Handy–Bessis bounds for a superconducting island with Josephson energy 12 cos φ − 8 cos 2φ

A superconducting island has H = 4n² + V in units of its charging energy e²/2C, with V = 12 cos φ − 8 cos 2φ. The phase φ has period 2π, and n = −i d/dφ counts Cooper pairs, with no cut-off. V has a local minimum of −20.0 at φ = π; a local minimum of 4.00 at φ = 0; local maxima of 10.2 at φ ≈ ±1.19. Bound the lowest level, E₀.

Bounds, including derived ones, are rounded outwards (lower ones down, upper ones up). Widths come from the printed numbers.

The lowest state has no node, so cₜ = ∫ψ cos tφ dφ are the moments of a positive measure. For a test function h, (H − E)h = R with
  R = −4h″ + (12 cos φ − 8 cos 2φ − E)h.
At E = E₀, ∫Rψ dφ = 0. Taking h = cos tφ gives
  −4cₜ₊₂ + 6cₜ₊₁ + [4t² − E]cₜ + 6cₜ₋₁ − 4cₜ₋₂ = 0
With c₀ = 1, in terms of E and c₁,
  c₂ = −0.125E + 1.5c₁
  c₃ = (24 − 3E + 36c₁ − 4Ec₁)/16
  c₄ = (40 − 25E + E² + 348c₁ − 24Ec₁)/32
  c₅ = (984 − 219E + 6E² + 2420c₁ − 252Ec₁ + 4E²c₁)/64
  c₆ = (5800 − 2317E + 107E² − E³ + 29772c₁ − 2688Ec₁ + 36E²c₁)/128

Their Toeplitz matrix must be positive. Where that fails, some h has R > 0, which the integral above forbids at E₀. At E = −15,
  h = 2 + cos 2φ
  h″ = −4 cos 2φ
  R = 26 + 30 cos φ + 15 cos 2φ + 6 cos 3φ − 4 cos 4φ
R is positive, with minimum 1.0 at φ = π. As h > 0 too, the local energy E + R/h exceeds E, and E₀ > −15 (Barta).
At E = −11.497,
  h = 410 − 592 cos φ + 272 cos 2φ − 87 cos 3φ + 22 cos 4φ − 4 cos 5φ + cos 6φ
  h″ = 592 cos φ − 1088 cos 2φ + 783 cos 3φ − 352 cos 4φ + 100 cos 5φ − 36 cos 6φ
  R = 73.77 + 93.776 cos φ + 37.184 cos 2φ + 15.761 cos 3φ + 22.934 cos 4φ + 40.012 cos 5φ + 43.497 cos 6φ + 22 cos 7φ − 4 cos 8φ
R is positive, with minimum 1.8 at φ = π. Also h > 0, so E₀ > −11.497.
At E = −11,
  h = −7.7 + 20 cos φ − 7 cos 2φ + 2 cos 3φ − cos 4φ
  h″ = −20 cos φ + 28 cos 2φ − 18 cos 3φ + 16 cos 4φ
  R = 63.3 + 77.6 cos φ + 8.6 cos 2φ − 34 cos 3φ − 35 cos 4φ − 14 cos 5φ + 4 cos 6φ
R is positive, with minimum 1.6 at φ ≈ ±2.66. Here h changes sign at φ ≈ ±1.44. Kept only where h < 0, so that hR < 0, the test function is a trial state of energy below E, so E₀ < −11.
At E = −11.46,
  h = −401 + 615 cos φ − 268 cos 2φ + 90 cos 3φ − 22 cos 4φ + 4 cos 5φ − cos 6φ
  h″ = −615 cos φ + 1072 cos 2φ − 810 cos 3φ + 352 cos 4φ − 100 cos 5φ + 36 cos 6φ
  R = 166.54 + 267.9 cos φ + 166.72 cos 2φ + 55.4 cos 3φ − 20.12 cos 4φ − 52.16 cos 5φ − 43.46 cos 6φ − 22 cos 7φ + 4 cos 8φ
R is positive, with minimum 2.0 at φ ≈ ±2.72. Here h changes sign at φ ≈ ±0.637, so E₀ < −11.46.
The table has the best bounds found as more moments are used, each with an exactly checked h. Diagonalization guides the search for E. The interval's width is relative to the first excitation energy, E₁ − E₀ ≈ 14.8.

moments up to | largest parity block | E₀ | width | seconds
harmonic 2 | 2 | [−20.1, 10.4] | 2.1 | 0.02
harmonic 4 | 3 | [−14.0, −4.3] | 0.66 | 0.02
harmonic 6 | 4 | [−11.76, −11.15] | 0.041 | 0.02
harmonic 8 | 5 | [−11.492, −11.468] | 0.0016 | 0.03
harmonic 10 | 6 | [−11.48030, −11.47980] | 3.4×10⁻⁵ | 0.04
harmonic 12 | 7 | [−11.4800511, −11.4800446] | 4.4×10⁻⁷ | 0.04
harmonic 14 | 8 | [−11.4800479, −11.4800478] | 6.8×10⁻⁹ | 0.05

Perturbation theory about the free island multiplies its lowest state by 1 + h₁ + h₂ + …, with
  h₁ = −3 cos φ + 0.5 cos 2φ
  h₂ = (−360 cos φ + 108 cos 2φ − 40 cos 3φ + 3 cos 4φ)/96
Its partial sums, of the terms as rounded, compare with the best bounds on E₀ as follows.

order | energy term | sum | (sum − nearer bound)/(E₁ − E₀)
0 and 1 | 0 | 0 | 0.78
2 | −20 | −20.00 | −0.58
3 | −27 | −47.00 | −2.4
4 | 1635/32 ≈ 51.09 | 4.09 | 1.1
5 | 9549/32 ≈ 298.41 | 302.50 | 21

Let E* be the lowest level for V = 12 cos φ − 4 cos 2φ. With test functions h,
  R = −4h″ + (12 cos φ − 4 cos 2φ − E)h
  −2cₜ₊₂ + 6cₜ₊₁ + [4t² − E]cₜ + 6cₜ₋₁ − 2cₜ₋₂ = 0
  c₂ = −0.25E + 3c₁
  c₃ = 3 − 0.75E + 10c₁ − 0.5Ec₁
  c₄ = 8 − 4.25E + 0.125E² + 57c₁ − 3Ec₁
At E = −9.4,
  h = 29.4 − 35 cos φ + 15 cos 2φ − 3 cos 3φ + cos 4φ
  h″ = 35 cos φ − 60 cos 2φ + 27 cos 3φ − 16 cos 4φ
  R = 36.36 + 49.8 cos φ + 33.4 cos 2φ + 29.8 cos 3φ + 25.4 cos 4φ + 12 cos 5φ − 2 cos 6φ
R is positive, with minimum 1.6 at φ = π. Also h > 0, so E* > −9.4.
At E = −9.05,
  h = −27.2 + 44 cos φ − 15 cos 2φ + 4 cos 3φ − cos 4φ
  h″ = −44 cos φ + 60 cos 2φ − 36 cos 3φ + 16 cos 4φ
  R = 47.84 + 61.8 cos φ + 23.05 cos 2φ − 3.8 cos 3φ − 19.05 cos 4φ − 14 cos 5φ + 2 cos 6φ
R is positive, with minimum 1.0 at φ ≈ ±2.66. Here h changes sign at φ ≈ ±0.965, so E* < −9.05.
Moments up to harmonic 14 put E* in [−9.2385604, −9.2385603], and E* − E₀ in [2.2414874, 2.2414876].